Keeping one direction of a positive remainder for a three-term power-law potential in three dimensions

(a) A particle in three dimensions has H = −∇² + V with V = r²/4 + 9r − 6/r (ħ²/2m = 1). E₀ is its lowest energy with angular momentum ℓ = 1. Compare V with a solvable potential, then improve that bound by the Cauchy–Schwarz inequality.
(b) As in (a), with ℓ = 2.
(c) As in (a), with ℓ = 3.

Bounds are rounded outwards (lower ones down, upper ones up). Percentages come from the rounded numbers as printed.

(a) Writing ψ = rYf(r), with Y a spherical harmonic, makes f a radial function in 5 dimensions, with ∇²f = f″ + 4f′/r and weight r⁴.

With the Coulomb potential V₀ = −12/r, H₀ has levels eₙ = −36/(n + 2)². It has φ = e^(−3r) at energy e₀ = −9 and a gap Δ = 5 above it. The remainder P = V − V₀ − 89/6 is nonnegative,
  r(V − V₀ − 89/6) = r³/4 + 9r² − 89r/6 + 6 = (r − 4/5)²(r/4 + 75/8) + r²/40 + r/150 ≥ 0
and dropping it gives E₀ ≥ −9 + 89/6 = 35/6.

Keep instead P ≥ |Pφ⟩⟨Pφ|/⟨P⟩ and H₀ ≥ e₀ + Δ(1 − |φ⟩⟨φ|). Their sum exceeds e₀ by at least the lower eigenvalue δ of a 2 × 2 matrix on the span of φ and Pφ, with trace Δ + ⟨P²⟩/⟨P⟩ and determinant Δ⟨P⟩. Averaging over the normalized φ², ⟨rⁿ⁺¹⟩/⟨rⁿ⟩ = (n + 5)/6, so ⟨1/r²⟩ = 3, ⟨1/r⟩ = 3/2, ⟨r⟩ = 5/6, ⟨r²⟩ = 5/6, ⟨r³⟩ = 35/36 and ⟨r⁴⟩ = 35/27. Then
  ⟨P⟩ = ⟨r²/4 + 9r − 89/6 + 6/r⟩ = 5/24 + 15/2 − 89/6 + 9 = 15/8
  ⟨P²⟩ = ⟨r⁴/16 + 9r³/2 + 883r²/12 − 264r + 11809/36 − 178/r + 36/r²⟩ = 35/432 + 35/8 + 4415/72 − 220 + 11809/36 − 267 + 108 = 6395/432
  trace = 5 + (6395/432)/(15/8) = 2089/162 and determinant = 75/8
so E₀ ≥ 35/6 + δ = 35/6 + 2089/324 − √((2089/324)² − 75/8) > 6.606. From above, φ itself gives E₀ ≤ 35/6 + 15/8 = 185/24 < 7.709.

Take f = φ = √r·e^(−7r/2), so that f′/φ = 1/(2r) − 7/2. Averaging over the normalized φ², ⟨rⁿ⁺¹⟩/⟨rⁿ⟩ = (n + 6)/7, so ⟨1/r²⟩ = 49/20, ⟨1/r⟩ = 7/5, ⟨r⟩ = 6/7 and ⟨r²⟩ = 6/7. Then
  kinetic = ⟨49/4 − 7/(2r) + 1/(4r²)⟩ = 49/4 − 49/10 + 49/80 = 637/80
  potential = ⟨r²/4 + 9r − 6/r⟩ = 3/14 + 54/7 − 42/5 = −33/70
and E₀ ≤ 637/80 − 33/70 = 839/112 < 7.492.

So 6.606 ≤ E₀ ≤ 7.492, a gap of 11% of the kinetic energy (8.20). Numerically (uncertified) E₀ ≈ 7.4221. On the same scale the lower bounds 5.833 and 6.606 miss it by 19% and 10%, and the upper bounds 7.709 and 7.492 by 3.5% and 0.85%. The projection recovers 49% of what dropping P lost.

(b) Writing ψ = r²Yf(r), with Y a spherical harmonic, makes f a radial function in 7 dimensions, with ∇²f = f″ + 6f′/r and weight r⁶.

With the Coulomb potential V₀ = −18/r, H₀ has levels eₙ = −81/(n + 3)². It has φ = e^(−3r) at energy e₀ = −9 and a gap Δ = 63/16 above it. The remainder P = V − V₀ − 21 is nonnegative,
  r(V − V₀ − 21) = r³/4 + 9r² − 21r + 12 = (r − 1)²(r/4 + 71/16) + (81/16)(r − 11/9)² ≥ 0
and dropping it gives E₀ ≥ −9 + 21 = 12.

Averaging over the normalized φ², ⟨rⁿ⁺¹⟩/⟨rⁿ⟩ = (n + 7)/6, so ⟨1/r²⟩ = 6/5, ⟨1/r⟩ = 1, ⟨r⟩ = 7/6, ⟨r²⟩ = 14/9, ⟨r³⟩ = 7/3 and ⟨r⁴⟩ = 35/9. Then
  ⟨P⟩ = ⟨r²/4 + 9r − 21 + 12/r⟩ = 7/18 + 21/2 − 21 + 12 = 17/9
  ⟨P²⟩ = ⟨r⁴/16 + 9r³/2 + 141r²/2 − 372r + 657 − 504/r + 144/r²⟩ = 35/144 + 21/2 + 329/3 − 434 + 657 − 504 + 864/5 = 8791/720
  trace = 63/16 + (8791/720)/(17/9) = 7073/680 and determinant = 119/16
so E₀ ≥ 12 + δ = 12 + 7073/1360 − √((7073/1360)² − 119/16) > 12.77. From above, φ itself gives E₀ ≤ 12 + 17/9 = 125/9 < 13.89.

So 12.77 ≤ E₀ ≤ 13.89, a gap of 13% of the kinetic energy (8.46). Numerically (uncertified) E₀ ≈ 13.538. On the same scale the lower bounds 12.00 and 12.77 miss it by 18% and 9.1%, and the upper by 4.2%. The projection recovers 50% of what dropping P lost.

(c) Writing ψ = r³Yf(r), with Y a spherical harmonic, makes f a radial function in 9 dimensions, with ∇²f = f″ + 8f′/r and weight r⁸.

With the Coulomb potential V₀ = −24/r, H₀ has levels eₙ = −144/(n + 4)². It has φ = e^(−3r) at energy e₀ = −9 and a gap Δ = 81/25 above it. The remainder P = V − V₀ − 76/3 is nonnegative,
  r(V − V₀ − 76/3) = r³/4 + 9r² − 76r/3 + 18 = (r − 4/3)²(r/4 + 29/3) + 22/27 ≥ 0
and dropping it gives E₀ ≥ −9 + 76/3 = 49/3.

Averaging over the normalized φ², ⟨rⁿ⁺¹⟩/⟨rⁿ⟩ = (n + 9)/6, so ⟨1/r²⟩ = 9/14, ⟨1/r⟩ = 3/4, ⟨r⟩ = 3/2, ⟨r²⟩ = 5/2, ⟨r³⟩ = 55/12 and ⟨r⁴⟩ = 55/6. Then
  ⟨P⟩ = ⟨r²/4 + 9r − 76/3 + 18/r⟩ = 5/8 + 27/2 − 76/3 + 27/2 = 55/24
  ⟨P²⟩ = ⟨r⁴/16 + 9r³/2 + 205r²/3 − 447r + 8692/9 − 912/r + 324/r²⟩ = 55/96 + 165/8 + 1025/6 − 1341/2 + 8692/9 − 684 + 1458/7 = 23375/2016
  trace = 81/25 + (23375/2016)/(55/24) = 17429/2100 and determinant = 297/40
so E₀ ≥ 49/3 + δ = 49/3 + 17429/4200 − √((17429/4200)² − 297/40) > 17.353. From above, φ itself gives E₀ ≤ 49/3 + 55/24 = 149/8 = 18.625.

Take f = (1 + r/2)φ with φ = r² e^(−5r), so that f′/φ = −5r/2 − 7/2 + 2/r. Averaging over the normalized φ², ⟨rⁿ⁺¹⟩/⟨rⁿ⟩ = (n + 13)/10, so ⟨1/r²⟩ = 25/33, ⟨1/r⟩ = 5/6, ⟨r⟩ = 13/10, ⟨r²⟩ = 91/50, ⟨r³⟩ = 273/100 and ⟨r⁴⟩ = 546/125. Then
  norm = ⟨r²/4 + r + 1⟩ = 91/200 + 13/10 + 1 = 551/200
  kinetic = ⟨25r²/4 + 35r/2 + 9/4 − 14/r + 4/r²⟩ = 91/8 + 91/4 + 9/4 − 35/3 + 100/33 = 2441/88
  potential = ⟨r⁴/16 + 5r³/2 + 37r²/4 + 15r/2 − 6 − 6/r⟩ = 273/1000 + 273/40 + 3367/200 + 39/4 − 6 − 5 = 22683/1000
and E₀ ≤ (2441/88 + 22683/1000)/(551/200) < 18.302.

So 17.353 ≤ E₀ ≤ 18.302, a gap of 10% of the kinetic energy (9.27). Numerically (uncertified) E₀ ≈ 18.2361. On the same scale the lower bounds 16.333 and 17.353 miss it by 21% and 9.5%, and the upper bounds 18.625 and 18.302 by 4.2% and 0.71%. The projection recovers 54% of what dropping P lost.